Certifying the spin gap of a C₁₀H₁₀ non-Kekulé diradical with one square in the Hubbard model

The molecule is C₁₀H₁₀, with the SMILES [CH2]C=C1C([CH2])=CC1=CC=C. Its 10 carbons, numbered in that order, have one π orbital each, and the 10 bonds are 1–2–3–4–5, 6–7–8–9–10, 3–7 and 4–6. The Hamiltonian is H = −t Σ hᵢⱼ + U Σ nᵢ↑nᵢ↓, where hᵢⱼ = Σσ (c†ᵢσ cⱼσ + h.c.) hops along a bond. Here t = 1 and U = 4, so energies are in units of t.

For 10 π electrons in this finite lattice model, E(S) is the lowest energy with total spin S. Which spin lies lowest, and by how much?

Bounds are rounded outwards (lower ones down, upper ones up). Gaps and ratios come from the rounded numbers.

The Hückel levels are ±2.38388, ±1.52380, ±1.18300, ±0.77179 and 0 (twice), so 10 free electrons leave an open shell, with two in the two orbitals at 0. That level is spanned by |1⟩ − |3⟩ + |6⟩ and |1⟩ − |3⟩ + |5⟩ + |8⟩ − |10⟩. Atoms 1, 3, 5, 6, 8 and 10 form one sublattice, against four in the other, so Lieb's theorem gives S = 1, but not the size of the gap. The table has the first four of the six possible spins.

S | multiplets | free electrons | E(S) ≤ (Lanczos vector)
0 | 19,404 | −11.72 | −5.228
1 | 29,700 | −11.72 | −5.434
2 | 12,375 | −10.18 | −4.659
3 | 1,925 | −7.82 | −3.600

The trial states suggest Δ = E(0) − E(1) ≈ 0.206, but a positive lower bound on Δ needs a lower bound on E(0) above −5.434. We minimize ⟨H⟩ over moments for which ⟨A†B⟩ is a positive semidefinite matrix, and verify the dual solution in interval arithmetic. The sector enters as ⟨A†Z⟩ = 0 for Z = Σnᵢ − 10 and the total Sᶻ − S and S⁺, which annihilate a multiplet's top state. Moments are averaged over particle–hole conjugation. Rung 0 draws A and B from 1, cᵢσ, nᵢ, nᵢ↑nᵢ↓, cᵢ↑cᵢ↓ and the spins Sᵢ, and each later rung adds a family, all together with adjoints, spin-rotated images and i ↔ j.

rung | added | moments | seconds | E(0) ≥ | E(1) ≥ | Δ ≥ | Δ ≤
0 | – | 214 and 380 | 0.3 | −11.725 | −11.725 | −6.291 | 6.497
1 | nᵢ↓cᵢ↑ on the 10 atoms | 280 and 515 | 0.6 | −6.440 | −6.128 | −1.006 | 0.900
2 | Sᶻᵢcⱼ↑ + S⁻ᵢcⱼ↓ on the 10 bonds | 517 and 1028 | 1.7 | −5.767 | −5.688 | −0.333 | 0.460
3 | Sᶻᵢcₖ↑ + S⁻ᵢcₖ↓ on the 11 pairs i, k two bonds apart | 955 and 1967 | 7.3 | −5.621 | −5.594 | −0.187 | 0.366
4 | c†ⱼ↓cᵢ↑cᵢ↓ on the 10 bonds | 1455 and 3026 | 20 | −5.612 | −5.586 | −0.178 | 0.358
5 | c†ᵢσ cⱼσ′ and cᵢσ cⱼσ′ on the 10 bonds | 1695 and 3568 | 29 | −5.599 | −5.569 | −0.165 | 0.341

No rung proves Δ > 0: the last leaves 0.371 between the bounds on E(0), which is 1.8 times the expected gap. The differences of each rung's two lower bounds, −0.312, −0.079, −0.027, −0.026 and −0.030 from rung 1 on, are only estimates, and rungs 1, 2, 3, 4 and 5 have the sign opposite to the trial states'.

Fixing Sᶻ = 0 alone could never prove this order, since the triplet has such a component too. At rung 3 the bound with no condition on the spin is −5.666, against −5.621 for S = 0.

Some uncertified moments at rung 5, beside the trial states', are:

moment | S = 0, optimum | S = 0, trial | S = 1, optimum | S = 1, trial
⟨Sᶻ₁⟩ | 0.000 | 0.000 | 0.231 | 0.237
⟨Sᶻ₂⟩ | 0.000 | 0.000 | −0.099 | −0.123
⟨Sᶻ₃⟩ | 0.000 | 0.000 | 0.232 | 0.267
⟨Sᶻ₄⟩ | 0.000 | 0.000 | −0.102 | −0.135
⟨Sᶻ₅⟩ | 0.000 | 0.000 | 0.239 | 0.253
⟨Sᶻ₆⟩ | 0.000 | 0.000 | 0.287 | 0.315
⟨Sᶻ₇⟩ | 0.000 | 0.000 | −0.104 | −0.151
⟨Sᶻ₈⟩ | 0.000 | 0.000 | 0.192 | 0.237
⟨h₁₂⟩ | 1.113 | 0.994 | 1.157 | 1.191
⟨h₂₃⟩ | 0.945 | 1.020 | 0.894 | 0.849
⟨h₃₄⟩ | 0.685 | 0.547 | 0.668 | 0.641
⟨h₃₇⟩ | 0.736 | 0.598 | 0.722 | 0.701
⟨h₄₅⟩ | 1.112 | 1.228 | 1.103 | 1.141
⟨h₄₆⟩ | 0.756 | 0.702 | 0.759 | 0.726
⟨h₆₇⟩ | 0.834 | 1.116 | 0.825 | 0.822
⟨h₇₈⟩ | 0.984 | 0.616 | 0.981 | 0.961
electrons per orbital at −1.18300 | 1.731 | 1.703 | 1.724 | 1.717
electrons per orbital at −0.77179 | 1.660 | 1.560 | 1.629 | 1.619
electrons per orbital at 0.00000 | 1.000 | 1.000 | 1.000 | 1.000
electrons per orbital at 0.77179 | 0.340 | 0.440 | 0.371 | 0.380

For other values of U the first rungs give these lower bounds on Δ.

U | E(1) ≤ | E(0) ≤ | difference | rung 1 | rung 2 | rung 3
1 | −9.591 | −9.493 | 0.098 | −0.333 | −0.118 | −0.062
2 | −7.850 | −7.685 | 0.165 | −0.637 | −0.227 | −0.131
8 | −3.155 | −3.022 | 0.133 | −1.033 | −0.287 | −0.131
16 | −1.660 | −1.597 | 0.063 | −0.704 | −0.165 | −0.052